The 4fπ level of NaH¹¹⁺ at R = 1 bohr

An electron in ℝ³ has H = −½Δ − 11/r_A − 1/r_B in atomic units, with A and B fixed 1 apart. In ξ = r_A+r_B and η = r_B−r_A, 4fπ has axial angular momentum m = 1, no node in ξ and 2 nodes in η. We enclose the 4fπ eigenvalue E.

Bounds are rounded outwards (lower ones down, upper ones up). Gaps and percentages come from the printed numbers, unless stated otherwise.

At R = 0 the level is the 4f state of charge 12, at −9/2. 2pπ, 3dπ and 4fπ never cross, so at large R they end at −121/8 (n = 2 on A), −121/18 (n = 3 on A) and −121/32 (n = 4 on A), 4fπ with parabolic numbers n₁ = 0, n₂ = 2. The united-atom series −9/2 − (33/280)R² estimates −4.618, without proof.

With E = −2p², 2r_Ar_B(H−E) splits into
X = −∂(ξ²−1)∂ + 1/(ξ²−1) + p²(ξ²−1) − 12ξ on ξ > 1 and Y = −∂(1−η²)∂ + 1/(1−η²) + p²(1−η²) − 10η on |η| < 1.
Let α be X's lowest eigenvalue, and β Y's third. Both grow with p, and they cancel at the p of 4fπ. So any p and λ with α ≥ λ ≥ −β prove E ≥ −2p², and the reverse inequalities prove the reverse.

For a lower bound take p = 1.52 and λ = −13.95, and put ν = 12/2p = 75/19 and x = 3.04(ξ−1). Expand in Laguerre functions, f = √x e^(−x/2) Σ cₖLₖ⁽¹⁾(x), whose squared norms go as the binomials C(k+1,1). X is the diagonal 6.08(k+1) − ν(ν−1) − 12, plus D†D with D = x d/dx + x/2 − 56/19, minus 1.52/(x+6.08). D†D is a sum of squares that link neighbouring k. The last term is −1/4 plus more squares, since f²x/(x+6.08) is the minimum of (f−d)² + xd²/6.08 over a second series d with coefficients dₖ. Dropping the squares that reach k ≥ 3 can only lower X + 13.95. It leaves a diagonal tail ≥ 14.3 and this form, exact in the proof and rounded here:
−3.854c₀² + 4.451c₁² + 24.92c₂² + (2.447c₀ + 2c₁)² + 2(1.447c₁ + 3c₂)² + 0.25(c₀ − d₀)² + 0.5(c₁ − d₁)² + 0.75(c₂ − d₂)² + 0.08224(d₀ − d₁)² + 0.2467(d₁ − d₂)².
Gaussian elimination, here and below on the exact form, gives the pivots 0.332 (d₀), 2.20 (c₀), 0.807 (d₁), 2.07 (c₁), 0.915 (d₂), 7.22 (c₂). Each negative one counts an eigenvalue under λ, and with no negative pivot, α ≥ −13.95.

On series Σ (2l+1)uₗPₗ⁽¹⁾(η) of associated Legendre functions, Y − 13.95 has the form Σ C(l+1,2)[(2l+1)(l²+l−23.95)uₗ² + 10(l+2)(uₗ−uₗ₊₁)² + 2.3104(l+2)(l+3)(uₗ−uₗ₊₂)²/(2l+3)]. Dropping the squares that reach l ≥ 7 leaves a tail ≥ 32.05 and this symmetric 6×6 band matrix:
l | diagonal | to l+1 | to l+2 | pivot
1 | −30.31 | −30 | −5.545 | −30.3
2 | −99.45 | −120 | −19.80 | −69.7
3 | −30.15 | −300 | −46.21 | 159
4 | 652.5 | −600 | −88.22 | 208
5 | 2694 | −1050 | – | 470
6 | 6066 | – | – | 2219
With 2 negative pivots, β ≥ 13.95 and E ≥ −2(1.52)² ≥ −4.621.

For an upper bound keep every square, but set the coefficients with k ≥ 3 or l ≥ 7 to zero, which can only raise α and β. At p = 1.51, λ = −14.05 and ν = 600/151, X + 14.05 gives
−3.975c₀² + 4.129c₁² + 24.31c₂² + (2.474c₀ + 2c₁)² + 2(1.474c₁ + 3c₂)² + 3(0.4735c₂)² + 0.25(c₀ − d₀)² + 0.5(c₁ − d₁)² + 0.75(c₂ − d₂)² + 0.08278(d₀ − d₁)² + 0.2483(d₁ − d₂)² + 0.4967d₂²,
with pivots 0.333 (d₀), 2.21 (c₀), 0.809 (d₁), 1.71 (c₁), 1.41 (d₂), −1.91 (c₂), so α < −14.05. Y − 14.05 gives Σ C(l+1,2)[(2l+1)(l²+l−24.05)uₗ² + 10(l+2)(uₗ−uₗ₊₁)² + 2.2801(l+2)(l+3)(uₗ−uₗ₊₂)²/(2l+3)]:
l | diagonal | to l+1 | to l+2 | pivot
1 | −30.68 | −30 | −5.472 | −30.7
2 | −101.2 | −120 | −19.54 | −71.9
3 | −35.03 | −300 | −45.60 | 149
4 | 642.1 | −600 | −87.06 | 162
5 | 2825 | −1050 | – | −65.3
6 | 7947 | – | – | 38667
With 3 negative pivots, β < 14.05 and E < −4.560.

Keeping N Laguerre and L Legendre terms, and tuning p, gives these bounds on E. The spreads are the distances between the two bounds on α, and on β, at the true p.
N | L | α spread | β spread | lower | upper | gap/(−E) | time
0 | 0 | – | – | −18.6 | none | – | 9 ms
2 | 4 | 0.7 | 2 | −5.42 | −4.35 | 23% | 8 ms
3 | 6 | 0.004 | 0.04 | −4.593 | −4.578 | 0.33% | 8 ms
3 | 8 | 0.004 | 4×10⁻⁵ | −4.5806 | −4.5792 | 0.031% | 8 ms
4 | 8 | 2×10⁻⁵ | 4×10⁻⁵ | −4.579845 | −4.579824 | 0.00046% | 9 ms
5 | 10 | 5×10⁻⁷ | 1×10⁻⁸ | −4.57982759 | −4.57982741 | 3.9×10⁻⁶% | 9 ms
The first row, with no squares, solves 4p + 6/p − 36/p² = 10.25. With long cuts but one whole group of squares omitted, the bound is −12.0 without 10(1−η) (162% too low), −5.77 without D†D (26% too low), −5.14 without p²(1−η²) (12% too low) and −4.612 without the differences of the dₖ (0.70% too low). The estimate −4.618 was 0.83% too low.

Uncertified, the eigenfunctions of X and Y for 4fπ have ⟨ξ⟩ = 2.400, ⟨ξ²⟩ = 6.394, ⟨η⟩ = −0.127 and ⟨η²⟩ = 0.423. So ⟨1/r_A⟩ = 2(2.400 − 0.127)/(6.394 − 0.423) = 0.761, ⟨1/r_B⟩ = 2(2.400 + 0.127)/(6.394 − 0.423) = 0.846. Their unrounded values give ⟨−½Δ⟩ = 4.64 and, by the virial theorem, dE/dR = −0.059.

Going through the united atom's n = 4 shell, cuts that reach a gap of 0.01% before rounding give:
level | ξ, η nodes | p | N | L | E
4sσ | 3, 0 | 1.4 | 6 | 6 | [−4.1665, −4.1662]
4pσ | 2, 1 | 1.5 | 4 | 8 | [−4.3073, −4.3070]
4pπ | 2, 0 | 1.5 | 5 | 6 | [−4.2237, −4.2234]
4dσ | 1, 2 | 1.5 | 4 | 8 | [−4.6663, −4.6661]
4dπ | 1, 1 | 1.5 | 4 | 7 | [−4.4062, −4.4059]
4dδ | 1, 0 | 1.5 | 3 | 6 | [−4.2951, −4.2948]
4fσ | 0, 3 | 1.5 | 4 | 9 | [−4.7256, −4.7255]
4fπ | 0, 2 | 1.5 | 4 | 8 | [−4.5799, −4.5798]
4fδ | 0, 1 | 1.5 | 3 | 6 | [−4.4550, −4.4545]
4fφ | 0, 0 | 1.5 | 3 | 5 | [−4.3637, −4.3634]
This proves 4fσ < 4dσ < 4fπ < 4fδ < 4dπ < 4fφ < 4pσ < 4dδ < 4pπ < 4sσ.